Diffusion coefficient of a two-lane exclusion process

Each site of an infinite chain is a rung, with no particle (0), one in the upper (U) or lower (L) lane, or both (2). Strings of adjacent sites change at these rates:
U0 ⇌ 0U: 4 both ways
UL ⇌ 02: 8 both ways
20 ⇌ LU: 8 both ways
2L ⇌ L2: 16 both ways
L0 ⇌ 0L: 1 both ways
LU ⇌ 02: 2 both ways
20 ⇌ UL: 2 both ways
2U ⇌ U2: 4 both ways
U ⇌ L: 1 forward, 2/3 back
In equilibrium the sites are independent, and 0, U, L, 2 have probabilities 1/2, 1/6, 1/4, 1/12. Particles are conserved, so there is no gap: if nothing else is conserved, hydrodynamics predicts that a wave of small wave number k relaxes at the rate Dk². Bound the Green–Kubo coefficient D.

Bounds are rounded outwards (lower ones down, upper ones up). Percentages come from the printed bounds, and the one after “at least” is rounded down.

The density is 7/12, and the particle number's variance per site is χ = 59/144. By the Varadhan–Spohn formula, Dχ is the infimum of ΣPc(d + δG)². The sum is over the forward moves, of probability P, rate c and particle displacement d, and δG is the change in any weighted count G of local patterns. G = 0 gives Dχ ≤ (1/12)(4) + (1/24)(8) + (1/24)(8) + (1/48)(16) + (1/8) + (1/24)(2) + (1/24)(2) + (1/72)(4) = 121/72, so D ≤ 242/59.

Upper bounds. Let N count a pattern, with * for any site. Scaling one count optimally removes b²/A, where b = ΣPc·d·δG and A = ΣPc·δG². For G = N(2L) − N(L2), the flux Pc splits by (d, δG), apart from (0, 0), as (0, −1): 11/864, (0, 1): 11/864, (1, −2): 515/3456, (1, −1): 307/1728, (1, 0): 3695/3456, (1, 1): 9/32, (1, 2): 1/288. The distinct gains from a pattern of up to 2 sites that contains no 0, alone or less its mirror image:
G | b | A | D ≤
N(UL) | −1/24 | 41/48 | 4.097
N(U2) | −5/144 | 305/1296 | 4.090
N(L2) | 3/32 | 59/144 | 4.050
N(LU) − N(UL) | 1/12 | 457/432 | 4.086
N(2U) − N(U2) | 5/72 | 119/216 | 4.081
N(2L) − N(L2) | −3/16 | 1891/1728 | 4.024
Together, N(2L) − N(L2), N(LU) − N(UL) and N(2U) − N(U2) have A = [[1891,712,−486], [712,1828,−492], [−486,−492,952]]/1728 and b = (−3/16, 1/12, 5/72). The weights −A⁻¹b = (0.214, −0.194, −0.117) remove b·A⁻¹b, and give D ≤ 3.945.

Lower bounds. Take other reversible rates a, of either sign, on the same moves, such that forward minus backward rates in a window equal h(window less its last site) − h(window less its first). Then ΣPa·δG = 0 for every G, and Cauchy–Schwarz gives Dχ ≥ (ΣPad)²/Σ(Pa²/c).
With each rule padded to 2 sites (an odd extra site goes on the right), take a = 6 for U0→0U, 8 for UL→02, 8 for 20→LU, 10 for 2L→L2, 1 for L0→0L, 3 for LU→02, 3 for 20→UL, 5 for 2U→U2, and otherwise 0. Then h = 6[U] + [L] + 11[2], where brackets test a pattern. So Dχ ≥ (131/72)²/(1229/576), and D ≥ 3.786.

Optimizing over all patterns, or all such rates, within a window:
sites | independent choices of a | D ≥ | D ≤ | seconds
2 | 4 | 3.790 | 3.945 | <0.01
3 | 10 | 3.830 | 3.910 | 0.06
4 | 51 | 3.853 | 3.898 | 1
5 | 192 | 3.868 | – | 2

So 3.868 ≤ D ≤ 3.898, a width of 0.77% of the upper bound. The uncorrelated estimate G = 0 is too high by at least 5.2%. With the same rates at other densities (a on 4 sites, G on 3):
density | bound from G = 0 | D ≥ | D ≤
47/532 | 2.446 | 2.412 | 2.418
17/70 | 2.911 | 2.814 | 2.833
11/10 | 6.327 | 5.904 | 6.029
69/44 | 8.729 | 8.348 | 8.489